Certifying the spin gap of a 12-site piece of the triangular lattice in the attractive Hubbard model

The sites, with one orbital each, lie on a triangular grid:

 1   2   3   4   5
   6           7   8
         9  10
          11  12

The 16 nearest-neighbour bonds are 1–2–3–4–5, 7–8, 9–10–11–12, 1–6, 2–6, 4–7, 5–7, 5–8, 7–10, 9–11 and 10–12. The Hamiltonian is H = −t Σ hᵢⱼ + Σ εᵢnᵢ + U Σ nᵢ↑nᵢ↓, where hᵢⱼ = Σσ (c†ᵢσ cⱼσ + h.c.) hops along a bond. Here t = 1 and U = −2, so energies are in units of t. The site energy εᵢ is −2 on site 11, and 0 elsewhere.

For 13 electrons in this finite lattice model, E(S) is the lowest energy with total spin S. Which spin lies lowest, and by how much?

Bounds are rounded outwards (lower ones down, upper ones up). Gaps and percentages come from the rounded numbers.

The one-electron levels are −3.5432, −2.6767, −2.1630, −0.7925, −0.1694, 0, 0.3561, 0.8759, 1, 1.2812, 1.7295 and 2.1022, so 13 free electrons leave an open shell, with one in the orbital at 0.3561. Site by site, the frontier orbital is (0.25, −0.34, −0.38, 0.47, 0.15, 0.25, 0.07, −0.59, −0.06, −0.05, 0.07, −0.06) at 0.3561. The table has the first four of the six possible spins.

S | multiplets | free electrons | E(S) ≤ (Lanczos vector)
1/2 | 339,768 | −18.33 | −26.645
3/2 | 283,140 | −17.46 | −24.893
5/2 | 94,380 | −16.29 | −22.736
7/2 | 13,728 | −14.21 | −19.544

The trial states suggest Δ = E(3/2) − E(1/2) ≈ 1.752, but a positive lower bound on Δ needs a lower bound on E(3/2) above −26.645. We minimize ⟨H⟩ over moments for which ⟨A†B⟩ is a positive semidefinite matrix, and verify the dual solution in interval arithmetic. The sector enters as ⟨A†Z⟩ = 0 for Z = Σnᵢ − 13 and the total Sᶻ − S and S⁺, which annihilate a multiplet's top state. Moments are averaged over the four permutations of the sites that preserve H. Rung 0 draws A and B from 1, cᵢσ, nᵢ, nᵢ↑nᵢ↓, cᵢ↑cᵢ↓ and the spins Sᵢ, and each later rung adds a family, all together with adjoints, spin-rotated images and i ↔ j.

rung | added | moments | seconds | E(1/2) ≥ | E(3/2) ≥ | Δ ≥ | Δ ≤
0 | – | 635 and 635 | 0.5 | −30.334 | −27.458 | −0.813 | 5.441
1 | nᵢ↓cᵢ↑ on the 12 sites | 913 and 913 | 0.9 | −27.247 | −25.539 | 1.106 | 2.354
2 | c†ⱼ↓cᵢ↑cᵢ↓ on the 16 bonds | 2260 and 2260 | 12 | −27.084 | −25.348 | 1.297 | 2.191
3 | nᵢcⱼ↑ on the 16 bonds | 4403 and 4403 | 54 | −26.841 | −25.111 | 1.534 | 1.948

Rung 1 is the first to prove Δ > 0, and the last bracket is 24% as wide as the expected gap. For the other spins, rung 0 without the condition on S⁺ gives E(S) ≥ −24.289 for all S ≥ 5/2. So the ground state is a doublet, and these bounds put every other spin at least 1.534 higher. The differences of each rung's two lower bounds, 1.708, 1.736 and 1.730 from rung 1 on, are only estimates. At rung 1, a rotation-invariant mixture with only ⟨S²⟩ ≥ 15/4 has 486 moments and gives E(3/2) ≥ −27.544, a loss of 2.005. Keeping Sᶻ = 3/2 but dropping the condition on S⁺ gives −25.539, with no loss at these digits.

Some uncertified moments at rung 3, beside the symmetry-averaged trial states', are:

moment | S = 1/2, optimum | S = 1/2, trial | S = 3/2, optimum | S = 3/2, trial
⟨Sᶻ₁⟩ | 0.025 | 0.033 | 0.135 | 0.037
⟨Sᶻ₂⟩ | 0.038 | 0.047 | 0.081 | 0.057
⟨Sᶻ₃⟩ | 0.065 | 0.087 | 0.102 | 0.090
⟨Sᶻ₄⟩ | 0.076 | 0.103 | 0.125 | 0.122
⟨Sᶻ₅⟩ | 0.035 | 0.027 | 0.102 | 0.150
⟨Sᶻ₇⟩ | 0.032 | 0.020 | 0.095 | 0.168
⟨Sᶻ₈⟩ | 0.084 | 0.123 | 0.161 | 0.155
⟨Sᶻ₉⟩ | 0.042 | 0.008 | 0.179 | 0.291
⟨h₁₂⟩ | 0.996 | 1.017 | 0.947 | 0.994
⟨h₁₆⟩ | 1.386 | 1.409 | 1.040 | 1.418
⟨h₂₃⟩ | 1.094 | 1.061 | 1.088 | 1.080
⟨h₃₄⟩ | 1.118 | 1.150 | 1.104 | 1.137
⟨h₄₅⟩ | 0.844 | 0.804 | 0.876 | 0.872
⟨h₄₇⟩ | 0.771 | 0.795 | 0.683 | 0.665
⟨h₅₇⟩ | 0.959 | 1.025 | 0.769 | 0.438
⟨h₅₈⟩ | 1.075 | 1.090 | 1.035 | 1.137
electrons per orbital at −0.1694 | 1.898 | 1.888 | 1.514 | 1.934
electrons per orbital at 0.0000 | 1.755 | 1.871 | 1.486 | 1.000
electrons per orbital at 0.3561 | 1.024 | 0.998 | 0.994 | 0.998
electrons per orbital at 0.8759 | 0.254 | 0.189 | 0.518 | 1.002
electrons per orbital at 1.0000 | 0.062 | 0.043 | 0.460 | 0.045

For other values of U the first rungs give these lower bounds on Δ.

U | E(1/2) ≤ | E(3/2) ≤ | difference | rung 1 | rung 2
−8 | −57.905 | −52.050 | 5.855 | 3.854 | 4.571
1 | −14.794 | −14.194 | 0.600 | 0.323 | 0.382
2 | −11.720 | −11.295 | 0.425 | −0.468 | −0.314
4 | −6.967 | −6.713 | 0.254 | −1.548 | −1.326
8 | −0.571 | −0.472 | 0.099 | −2.241 | −2.025
16 | 8.963 | 8.939 | −0.024 | −2.463 | −2.320